Lowest subband of a rectangular wire with 250 meV barriers

In this cross-section the outer rectangles reach to infinity. The inner column is 5 nm wide, and the inner row is 5 nm high.

 1   2   3
 4  [5]  6
 7   8   9

Brackets mark the well material, with V = 0 and effective mass m = 0.067. Elsewhere V = 250 meV and m = 0.092. Bound the lowest level E of −∇·c∇ + V in the plane, where c = (38.1/m) meV·nm². Then bound the probabilities of some well-occupied rectangles.

Bounds, including those on probabilities, are rounded outwards (lower ones down, upper ones up). Gaps and the probabilities' ranges come from the printed bounds.

In meV and nm, c = 568.7 in the well and 414.1 outside. Motion along any one column or row costs at least that line's one-dimensional lowest level ε.

line | well widths | ε ≥
column 1, 4, 7 | no well | 250
column 2, 5, 8 | 5 nm | 75.8
column 3, 6, 9 | no well | 250
row 1, 2, 3 | no well | 250
row 4, 5, 6 | 5 nm | 75.8
row 7, 8, 9 | no well | 250

With ε as the potential along the other axis, and the smaller c throughout, the adiabatic bound is E ≥ 135.2 by columns and 135.2 by rows. Hard walls around a 5×5 nm rectangle give E ≤ 568.7×2π²/25 ≤ 449.1, too high to show binding.

Hersch's method gives each shared border its own number p, and adds p∫ψ² over that border to the energy on one side and −p∫ψ² on the other, which changes nothing in total. Each rectangle then separates into intervals with these Robin coefficients at their ends (c∂ψ/∂n + pψ = 0), and E is at least the lowest rectangle's level. The table gives each interval's two coefficients and its ground state, with rounded constants and coordinates measured within the rectangle, and adds up the exact levels, each rounded down.

rectangle | x ends: ground state | y ends: ground state | level ≥
1 | (open, −148): exp(0.357x) | (−148, open): exp(−0.357y) | 250 − 52.9 − 52.9 = 144.2
2 | (148, 148): cos(0.330x − 0.83) | (−250, open): exp(−0.604y) | 250 + 45.1 − 151.0 = 144.1
3 | (−148, open): exp(−0.357x) | (−148, open): exp(−0.357y) | 250 − 52.9 − 52.9 = 144.2
4 | (open, −250): exp(0.604x) | (148, 148): cos(0.330y − 0.83) | 250 − 151.0 + 45.1 = 144.1
5 | (250, 250): cos(0.356x − 0.89) | (250, 250): cos(0.356y − 0.89) | 72.0 + 72.0 = 144.0
6 | (−250, open): exp(−0.604x) | (148, 148): cos(0.330y − 0.83) | 250 − 151.0 + 45.1 = 144.1
7 | (open, −148): exp(0.357x) | (open, −148): exp(0.357y) | 250 − 52.9 − 52.9 = 144.2
8 | (148, 148): cos(0.330x − 0.83) | (open, −250): exp(0.604y) | 250 + 45.1 − 151.0 = 144.1
9 | (−148, open): exp(−0.357x) | (open, −148): exp(0.357y) | 250 − 52.9 − 52.9 = 144.2

Hence E ≥ 144.0, set by rectangle 5. Subdividing tightens this. Each row below uses the optimal p on its grid for the lower bound, and Rayleigh–Ritz with piecewise biquadratic functions for the upper one. Those end in exponential tails.

parts per inner side | per open side | numbers p | lower | upper | gap/upper | time
1 | 1 | 12 | 144.1 | 146.0 | 1.3% | 4 ms
2 | 2 | 60 | 144.44 | 144.82 | 0.26% | 8 ms
4 | 4 | 264 | 144.54 | 144.66 | 0.083% | 30 ms
8 | 8 | 1104 | 144.585 | 144.612 | 0.019% | 0.1 s
16 | 17 | 4900 | 144.5996 | 144.6058 | 0.0043% | 0.5 s

Against 144.6058, the adiabatic 135.2 is 6.5% too low, Hersch's 144.0 is 0.42% too low, and the hard-wall value is 3.11 times as high.

Add a potential ±v where the ground state has probability P. As a trial state it gives E(±v) ≤ E ± vP, so with E ≤ 144.6058, Hersch's lower bounds on E(+v) and E(−v) confine P.

place | v | E(+v) ≥ | E(−v) ≥ | proved range of P | best trial state
5 | 5 | 148.1706 | 140.9753 | 71.2% to 72.7% | 72.0%
2 | 5 | 144.8919 | 144.2716 | 5.7% to 6.7% | 6.2%
the barrier | 5 | 145.9753 | 143.1706 | 27.3% to 28.8% | 28.0%